Making a bootstrap see the offset charge of a loop of three Josephson junctions

Superconducting islands 1 and 2 and the ground, 0, are joined by the junctions 1–0, 1–2 (flux phase π) and 2–0. A junction of the default area, 1, has capacitance C and Josephson energy 2, in units of e²/2C. A further capacitance C joins each of 1–0 and 2–0. H = 4(n − g)ᵀc⁻¹(n − g) + V, where c is the capacitance matrix in units of C, nⱼ = −i ∂/∂φⱼ counts Cooper pairs, with no cut-off, the offset charges are g = (0.1, 0.5), and
  V = −2 cos φ₁ − 2 cos φ₂ + 2 cos(φ₁ − φ₂).
Bound the ground energy E₀.

Bounds, including those on the charging energy, ε and the shift, are rounded outwards (lower ones down, upper ones up). Gaps and percentages come from the printed numbers.

Here c = [3, −1; −1, 3], so the charging energy at g = 0 is 1.5n₁² + n₁n₂ + 1.5n₂². With the offsets it is 1.5n₁² + n₁n₂ + 1.5n₂² − 0.8n₁ − 1.6n₂ + 0.44. With uⱼ = exp(iφⱼ), n − g has the same commutators as n, so squares alone can't prove more than the ground energy at g = 0. But charges are integers, which makes each of these products P nonnegative:
  n₁(n₁ − 1), n₂(n₂ − 1), (n₁ + n₂)(n₁ + n₂ − 1), (n₁ − n₂)(n₁ − n₂ + 1)

Subtracting
  0.4n₂(n₂ − 1)
leaves the charging energy 1.5n₁² + n₁n₂ + 1.1n₂² − 0.8n₁ − 1.2n₂ + 0.44, which is at least 0.1 for all real n. Its offset can only raise the energy, so E₀ ≥ 0.1 + min ε, where ε is the local energy of any exp F under 1.5n₁² + n₁n₂ + 1.1n₂² + V. Take
  F = 0.6 cos φ₁ + 0.7 cos φ₂ − 0.6 cos(φ₁ − φ₂)
  ∂₁F = −0.6 sin φ₁ + 0.6 sin(φ₁ − φ₂)
  ∂₂F = −0.7 sin φ₂ − 0.6 sin(φ₁ − φ₂)
  ε = −0.8275 − 0.848 cos φ₁ − 0.87 cos φ₂ + 0.27 cos 2φ₁ + 0.21 cos(φ₁ + φ₂) + 0.83 cos(φ₁ − φ₂) + 0.2695 cos 2φ₂ − 0.36 cos(2φ₁ − φ₂) − 0.252 cos(φ₁ − 2φ₂) + 0.288 cos(2φ₁ − 2φ₂)
A sum of squares proves ε ≥ −1.73, so E₀ ≥ −1.63. On the charge states (−1, 0), (0, 0), (0, 1), (1, −1), (1, 1),
  H = [2.74, −1, 0, 0, 0; −1, 0.44, −1, 1, 0; 0, −1, 0.34, 0, −1; 0, 1, 0, 3.24, 0; 0, 0, −1, 0, 2.04],
and the vector (0.27, 1, 0.96, −0.23, 0.31) gives E₀ ≤ −1.02.

Level L imposes ⟨O†O⟩ ≥ 0 on products of up to L of V's exponentials, or up to L − 1 and one charge, and ⟨O†PO⟩ ≥ 0 on products of up to L − 1. The duals are checked exactly. The gap is the distance to the best upper bound, relative to the shift E₀(g) − E₀(0) ≈ 0.154.

L | free moments | lower bound without P | with P | gap | seconds
1 | 20 | −1.75 | −1.73 | 3.3 | 0.03
2 | 98 | −1.3988 | −1.2762 | 0.31 | 0.4
3 | 248 | −1.3839 | −1.2355 | 0.044 | 11

A trial state with all |nⱼ| ≤ 15 gives E₀ ≤ −1.2288. At g = 0, the last bound without P and a similar trial state put E₀(0) in [−1.3839, −1.3830], so the shift lies in [0.1475, 0.1551]. At level 2 the heaviest term with P is about 0.51 O†PO, with P = n₂(n₂ − 1) and O ≈ 1 + 0.2u₁ − 0.2u₂ − 0.1u₂⁻¹ + 0.2u₁⁻¹ + 0.2u₁u₂⁻¹ + 0.2u₁⁻¹u₂, rounded to tenths and without any smaller terms.

kept at level 2 (selected cases) | lower bound | part of the full gain
no P | −1.3988 | 0%
only ⟨P⟩ ≥ 0 | −1.3897 | 7.4%
only single islands' P | −1.2929 | 86.4%
only P = n₁(n₁ − 1) | −1.3949 | 3.2%
only P = n₂(n₂ − 1) | −1.2959 | 83.9%
only P = (n₁ + n₂)(n₁ + n₂ − 1) | −1.3474 | 41.9%
everything | −1.2762 | 100%

The last optimum without P has ⟨n⟩ = g, and its least ⟨P⟩ is ⟨n₂(n₂ − 1)⟩ = −0.062, which no integer charge allows.

As the first offset varies:

g₁ | E₀, from level 2 and a trial state
0 | [−1.278, −1.236]
0.2 | [−1.264, −1.206]
0.3 | [−1.241, −1.170]
0.4 | [−1.214, −1.125]